A two-dimensional exciton moving across a magnetic field

An electron and a hole with mass ratio m_h/m_e = 3 have pseudomomentum K = 1.5 across a field B = 0.5, which puts their guiding centres K/B = 3 apart. In units with reduced mass and Coulomb coupling 1, their relative motion has H = ½(p + A)² + (3/128)(x − 3)² + (3/128)y² − 1/r, with A = (−0.125y, 0.125x). Enclose E, the lowest level, in the 2D continuum.

Bounds, including intermediate ones, are rounded outwards (lower ones down, upper ones up), and each ε up to which W ≥ 0 is proved is rounded down. Gaps and percentages come from the printed numbers.

Expanded, H = H₀ − 1/r with H₀ = ½p² + 0.03125r² − (9/64)x + 0.125L_z + 27/128. Its normal modes have Ω⁴ − (5/32)Ω² + 0.002197 = 0, or Ω = 0.125 and 0.375. So its spectrum starts at E₀ = 0.25.

By the diamagnetic inequality, 0.4985(p + A)² − 1/r ≥ −2/0.997. The rest of H is at least 0.011, so E ≥ −1.996. Giving 0.325p² to the attraction puts its level n = 1/2 at −2/0.65. Then H₀ − 0.325p² has Ω⁴ − 0.075Ω² + 3.906e-5 = 0, or Ω = 0.02290 and 0.2729; and a classical minimum of −351/1024, so it's at least −0.195. Together, E ≥ −3.272. From above, the trial function e^(−λr) with n, m = 1/2, 0 has ⟨H⟩ = 0.5λ² − 2λ + 27/128 + (3/64)/λ², and λ = 2 gives E ≤ −1.777.

To prove E ≥ ε, show that H − ε has no negative eigenvalue. For a share t of the kinetic energy, write H − ε = [t(p² + λ²)/2 − 1/r] + W. The bracket is diagonal in the Sturmians, which are Coulomb functions with the common exponent λ and ⟨1/r⟩ = 1. Its entries are tλn − 1, with n = radial nodes + |m| + ½, so only the first few are negative. If W ≥ 0, then W ≥ WP(PWP)⁻¹PW for any projector P (Aronszajn), and with P on a few Sturmians that leaves a finite matrix. For one function φ, with w = ⟨s, Wφ⟩ on each Sturmian s, the determinant changes sign, so that one negative eigenvalue is lifted, if ⟨φ, Wφ⟩ + Σw²/(tλn − 1) < 0. Sturmians left out of a table have w = 0.

Take t = 0.68, λ = 2 and ε = −1.783. Then H₀ − 0.34p² has Ω⁴ − 0.07125Ω² + 1.914e-5 = 0, or Ω = 0.016421 and 0.26642; and a classical minimum of −459/896, so it's at least −0.37086. That is at least ε + tλ²/2 = −0.423, so W ≥ 0. For the single Sturmian φ with n, m = 1/2, 0, which L_z annihilates,
  Wφ = [0.32/r − 0.0060625 + 0.03125r² − (9/64)x]φ.
The table has each operator's element between s and φ at λ = 1. By scaling, w is their sum with the weights −0.0060625/2 ≈ −0.0030313, 0.03125/2³ ≈ 0.0039063 and −0.140625/2² ≈ −0.035156, plus 0.32 for s = φ.
s (n, m) | overlap | r² | x | w | tλn − 1 | w²/(tλn − 1)
1/2, 0 | 1/2 | 3/4 | 0 | 0.3214 | −0.32 | −0.3228
3/2, 0 | −1/2 | −9/4 | 0 | −0.007274 | 1.04 | 5.1e-5
3/2, 1 | 0 | 0 | 3√2/8 | −0.01864 | 1.04 | 3.3e-4
3/2, −1 | 0 | 0 | 3√2/8 | −0.01864 | 1.04 | 3.3e-4
5/2, 0 | 0 | 9/4 | 0 | 0.008789 | 2.4 | 3.2e-5
5/2, 1 | 0 | 0 | −√6/8 | 0.01076 | 2.4 | 4.8e-5
5/2, −1 | 0 | 0 | −√6/8 | 0.01076 | 2.4 | 4.8e-5
7/2, 0 | 0 | −3/4 | 0 | −0.002930 | 3.76 | 2.3e-6
The last column and ⟨φ, Wφ⟩ = 0.3214 add up to −5.6e-4 < 0. That lifts the bracket's only negative entry, so E ≥ −1.783.

Now P takes all Sturmians with n ≤ N. The upper bound is Rayleigh–Ritz's in the same shells, with its own λ, and both are checked in interval arithmetic.
N | functions | λ | t | lower | upper | gap/binding | seconds, given λ
1/2 | 1 | 2 | 0.68 | −1.7808 | −1.7773 | 0.0017 | 0.01
3/2 | 4 | 1.8 | 0.7 | −1.779115 | −1.77891 | 1.0e-4 | 0.03
5/2 | 9 | 2 | 0.68 | −1.7790321 | −1.7790255 | 3.3e-6 | 0.02
9/2 | 25 | 2 | 0.68 | −1.7790294642 | −1.7790294559 | 4.1e-9 | 0.03
The binding energy obeys 2.0290294559 ≤ E₀ − E ≤ 2.0290294642, and relative gaps use its lower end. The earlier lower bounds fall short of the best upper one by 11% (diamagnetic inequality), 74% (shared kinetic energy) and 0.20% (one-function projection).

Perturbation theory from −2 adds 57/256 at first order, and −1.5163e-4 (|m| = 0) and −0.0016222 (|m| = 1) at second order. Its total, −1.7791176, is below the best lower bound by 0.0043% of the binding energy.

At N = 3/2 and λ = 1.8, a small t leaves more Sturmians with tλn < 1, and a large t makes W ≥ 0 fail sooner:
t | 1/(tλ) | W ≥ 0 is proved up to ε = | lower
0.07 | 7.94 | 0.122 | none found
0.2 | 2.78 | −0.120 | none found
0.4 | 1.39 | −0.515 | −1.77945
0.7 | 0.794 | −1.736 | −1.779115
0.72 | 0.772 | −2.300 | −2.300

The best Ritz function's moments (uncertified), with the first trial's in brackets, are ⟨1/r⟩ ≈ 4.02 (4.00), ⟨x²⟩ ≈ 0.185 (0.188), ⟨y²⟩ ≈ 0.184 (0.188), ⟨x⟩ ≈ 0.0220 (0) and ⟨L_z⟩ ≈ −8.46e-5 (0). The weights of abs(m) = 0 and 1 are 0.99929 and 7.1e-4.

Varying m_h/m_e, which leaves E₀ the same:
m_h/m_e | binding at least | at most
1.25 | 1.9633 | 1.9634
2 | 1.9905 | 1.9906
3 | 2.0290 | 2.0291
5 | 2.0830 | 2.0831

The lowest level of H + gx is concave in g, and its slope is the mean ⟨x⟩. So the chords between lower bounds at ±g and E ≤ −1.7790294559 enclose that mean.
g | lower at g | lower at −g | mean ≥ | ≤
0.04 | −1.7782755034 | −1.7800384500 | 0.0188 | 0.0253
0.004 | −1.7789426551 | −1.7791188226 | 0.02170 | 0.02235
0.0004 | −1.7790206687 | −1.7790382853 | 0.02196 | 0.02208
The exciton's velocity is dE/dK = 0.09375·(3 − ⟨x⟩), so 0.279180 ≤ dE/dK ≤ 0.279192, against 9/32 without the field.